A stack of two layers of electrons and holes

Fermions with the Coulomb interaction fill parallel planes, each with density 1/(πr_s²) and a neutralizing background in that plane, with no tunnelling. In Hartree units, we bound the ground-state energy per particle, ε, for d = 0.5, 1 and 2.

Layer | Height z | Charge | r_s | Flavours | Principal masses
1 | 0 | −1 | 1 | 2 | 1, 2
2 | d | 1 | 1.5 | 4 | 2, 8

Bounds on ε are rounded outwards (lower ones down, upper ones up). Gaps and the trial's gain come from the printed numbers.

A layer with ν flavours has kinetic energy at least t = 1/(ν m r_s²), and its Fermi sea has the exchange energy −8/(3π√ν r_s), with m the masses' geometric mean and exchange reduced by the ellipse. From above, each layer is independently a sea, a polarized sea or a crystal (a polarized determinant of Gaussians on a triangular lattice). Let x be its share of the particles.

Layer | Share x | t | Exchange | Best state | Kinetic | Potential
1 | 9/13 | 0.35355 | −0.596 | sea | 0.3536 | −0.5957
2 | 4/13 | 0.02778 | −0.275 | polarized | 0.1111 | −0.5493
So Σxt = 0.2533 and ε ≤ −0.302.

From below (Onsager, Lieb–Narnhofer), smear each charge of layer i, and its background, over a ball of radius Rᵢ, and let zᵢⱼ be the layers' distances. By Newton's theorem that can only lower repulsion, and leaves attraction alone if Rᵢ + Rⱼ ≤ zᵢⱼ. The smeared energy is positive, once the self-energies 3x/(5R) are added. A sheet's potential is −2πn|z|, so unsmearing the backgrounds costs xᵢ⟨|zᵢⱼ + h − h′| − zᵢⱼ⟩/r_s,j² for each ordered pair of layers, h and h′ being heights in their balls. Within a layer that's 18xR/(35r_s²). For hollow shells 3/5 and 18/35 become 1/2 and 2/3.

d = 0.5 | 1 | 2
R | 0.3 | 0.2
R/r_s | 0.30 | 0.13
self-energy | 1.3846 | 0.9231
own background | 0.1068 | 0.0141
Opposite charges about touch for 1–2 (0.3 + 0.2 ≤ 0.5). No two layers' balls overlap. So ε ≥ 0.2533 − 2.3077 − 0.1209, which certifies −2.176.

d = 1 | 1 | 2
R | 0.57 | 0.43
R/r_s | 0.57 | 0.29
self-energy | 0.7287 | 0.4293
own background | 0.2029 | 0.0302
Opposite charges about touch for 1–2 (0.57 + 0.43 ≤ 1). No two layers' balls overlap. So ε ≥ 0.2533 − 1.1580 − 0.2331, which certifies −1.138.

d = 2 | 1 | 2
R | 0.96 | 1.04
R/r_s | 0.96 | 0.69
self-energy | 0.4327 | 0.1775
own background | 0.3418 | 0.0731
Opposite charges about touch for 1–2 (0.96 + 1.04 ≤ 2). No two layers' balls overlap. So ε ≥ 0.2533 − 0.6102 − 0.4149, which certifies −0.772.

ε ≥ | d = 0.5 | d = 1 | d = 2
equal shells | −1.885 (R = 0.25) | −1.024 (R = 0.5) | −0.799 (R = 0.95)
unequal shells | −1.826 | −1.013 | −0.785
unequal balls | −2.176 | −1.138 | −0.772
best gap/0.555, the trial's gain over Σxt | 275% | 128% | 85%